Band minimum with Rashba spin–orbit coupling, in a hexagonal lattice with plane group p6mm

A spin-½ particle in the infinite plane has H = p² + 0.6 p₁σy − 0.6 p₂σx + V, where p₁ and p₂ are the components of −i∇ along ∇x and across it (on the side of ∇y), and

V = −0.4 C₁ + 0.3 C₂ + 0.2 C₃
C₁ = cos(2x − y) + cos(x − 2y) + cos(x + y)
C₂ = cos 2x + cos 2y + cos(2x − 2y)
C₃ = cos 3x + cos 3y + cos(3x − 3y)

The coordinates are the phases bᵢ·r of the cell's reciprocal basis, so ∇² = ∂x² + ∂x∂y + ∂y², with energies in units of ħ²b₁²/2m. Reciprocal vectors G = (h, j) have integer entries, and |G|² = h² + hj + j². Bound its least energy E₁ over all Bloch vectors.

Bounds are rounded outwards (lower ones down, upper ones up), and squared distances are rounded up. Percentages come from the printed numbers.

Term by term V ≥ −(0.4×3 + 0.3×3 + 0.2×3) = −2.7, and subdividing the cell proves V ≥ v = −1.06. First bound E₀, the least energy of p² + V, whose eigenfunction is positive and so fully symmetric.

function | t = p² | mean square
f₁ = 1 | 0 | 1
f₂ = cos x + cos y + cos(x − y) | 1 | 3/2
f₃ = cos(2x − y) + cos(x − 2y) + cos(x + y) | 3 | 3/2
f₄ = cos 2x + cos 2y + cos(2x − 2y) | 4 | 3/2
f₅ = cos(3x − 2y) + cos(3x − y) + cos(2x − 3y) + cos(2x + y) + cos(x − 3y) + cos(x + 2y) | 7 | 3
f₆ = cos 3x + cos 3y + cos(3x − 3y) | 9 | 3/2
f₇ = cos(4x − 2y) + cos(2x − 4y) + cos(2x + 2y) | 12 | 3/2
f₈ = cos(4x − 3y) + cos(4x − y) + cos(3x − 4y) + cos(3x + y) + cos(x − 4y) + cos(x + 3y) | 13 | 3
f₉ = cos(5x − 4y) + cos(5x − y) + cos(4x − 5y) + cos(4x + y) + cos(x − 5y) + cos(x + 4y) | 21 | 3

C₁f₁ = f₃
C₂f₁ = f₄
C₃f₁ = f₆
Vf₁ = −0.4 f₃ + 0.3 f₄ + 0.2 f₆
C₁f₃ = (3/2) f₁ + f₃ + f₆ + (1/2) f₇
C₂f₃ = f₂ + (1/2) f₅ + (1/2) f₈
C₃f₃ = f₃ + f₇ + (1/2) f₉
Vf₃ = −0.6 f₁ + 0.3 f₂ − 0.2 f₃ + 0.15 f₅ − 0.4 f₆ + 0.15 f₈ + 0.1 f₉

Orthogonal to f₁ and f₃, p² + V ≥ t + v ≥ 1 − 1.06 = −0.06. So E = −0.163 is a lower bound if the Schur complement of p² + V − E on f₁ and f₃ is nonnegative. Each other function lowers that by at most the product of its couplings over t + v − E, which leaves [[a, b], [b, c]], with
a = 0.163 − 0.135/3.103 − 0.06/8.103 ≥ 0.112
c = 4.4445 − 0.135/0.103 − 0.0675/6.103 − 0.24/8.103 − 0.0675/12.103 − 0.03/20.103 ≥ 3.086
|b| = |−0.6 + 0.12/8.103| ≤ 0.5852
As a > 0 and ac ≥ b², E₀ ≥ −0.163. From above, f₁ + u f₃ has energy (−1.2 u + 4.2 u²)/(1 + 1.5 u²), and u = 0.14 gives E₀ ≤ −0.083. More functions give −0.12285 ≤ E₀ ≤ −0.12284.

Without V the least energy is min [p² − 0.6 |p|] = −0.09, so E₁ ≥ −1.1500. Multiplying the minimizing spinor plane wave by that eigenfunction gives E₁ ≤ E₀ − 0.09 ≤ −0.2128. Completing squares, H = (p₁ + 0.3σy)² + (p₂ − 0.3σx)² − 0.18 + V. A gauge field, even a matrix one, can't bring the kinetic energy below that of the spinor's modulus, so this diamagnetic inequality gives E₁ ≥ E₀ − 0.18 ≥ −0.3029. Or give a share s of p² to the spin terms and the rest to V, and add the two parts' least energies. These rows include the best of s = 0.1, 0.2, …, 0.9:

s | spin part ≥ | lattice part ≥ | E₁ ≥
0.2 | −0.4500 | −0.1556 | −0.6056
0.4 | −0.2250 | −0.2119 | −0.4369
0.6 | −0.1500 | −0.3215 | −0.4715

V's symmetries, with the spin turned to match, and time reversal leave 1/12 of the zone, a triangle with corners Γ = (0, 0), M = (1/2, 0) and K = (1/3, 1/3). Keep 218 spinor waves, and use H ≥ p² − 0.6 |p| − 1.06 on the rest, with |p| ≥ |G| − max |k|, in a Schur complement at energy 0.4, to get a lower matrix. Cut the domain into cells, and let μ be the lower matrix's least eigenvalue at k, which is at most the lowest band there. For any point c, μ − |k − c|² is concave in k, so its least value at the corners bounds the whole cell. With rounded entries, eight triangles give E₁ ≥ −0.2267:

corners | μ there | c | squared distance to c | least difference
Γ, (1/4, 0), (1/6, 1/6) | −0.1445, −0.2199, −0.2222 | (0.2, 0.09) | 0.0661, 0.0061, 0.0045 | −0.2267
(1/6, 1/6), (1/3, 1/12), (1/4, 1/4) | −0.2222, −0.2167, −0.2079 | (0.23, 0.14) | 0.0031, 0.0081, 0.0147 | −0.2253
(5/24, 1/12), (7/24, 1/24), (1/6, 1/6) | −0.2208, −0.2221, −0.2222 | (0.23, 0.1) | 0.0012, 0.0037, 0.0043 | −0.2265
(1/4, 0), (7/24, 1/24), (5/24, 1/12) | −0.2199, −0.2221, −0.2208 | (0.26, 0.05) | 0.0031, 0.0009, 0.0021 | −0.2230
(1/4, 0), M, (1/3, 1/12) | −0.2199, −0.1883, −0.2167 | (0.3, 0.02) | 0.0039, 0.0364, 0.0073 | −0.2247
(1/4, 1/4), (1/3, 1/12), K | −0.2079, −0.2167, −0.1776 | (0.33, 0.13) | 0.0112, 0.0021, 0.0421 | −0.2197
(7/24, 1/24), (1/3, 1/12), (1/6, 1/6) | −0.2221, −0.2167, −0.2222 | (0.23, 0.1) | 0.0037, 0.0093, 0.0043 | −0.2265
(1/3, 1/12), M, K | −0.2167, −0.1883, −0.1776 | (0.33, 0.13) | 0.0021, 0.0237, 0.0421 | −0.2197

Ritz's value at about (0.188, 0.164), found by the bisection below, gives E₁ ≤ −0.222263. The slack is the distance to the best upper bound, as a share of E₀ − E₁ ≈ 0.0994. Now bisect the worst cell repeatedly, each half keeping its parent's bound if that is better. Here the corner values and distances aren't rounded.

method | E₁ ≥ | slack | time
diamagnetic | −0.3029 | 81% | –
sharing, s = 0.4 | −0.4369 | 216% | –
one triangle | −0.2467 | 25% | 69 ms
eight triangles | −0.2263 | 4.1% | 0.7 s
30 triangles | −0.22281 | 0.55% | 2.7 s
120 triangles | −0.222290 | 0.027% | 11 s

So −0.222290 ≤ E₁ ≤ −0.222263. At Γ the band is at least −0.1445, so the minimum isn't there. The spin terms gain between 1.10 and 1.11 times what they do without V. At other couplings:

spin–orbit terms times | E₀ − E₁ | without V | a near-best k
0.5 | [0.0246, 0.0247] | 0.0225 | (0.11, 0.06)
1 | [0.0994, 0.0995] | 0.0900 | (0.19, 0.16)
1.5 | [0.2317, 0.2318] | 0.2025 | (0.31, 0.31)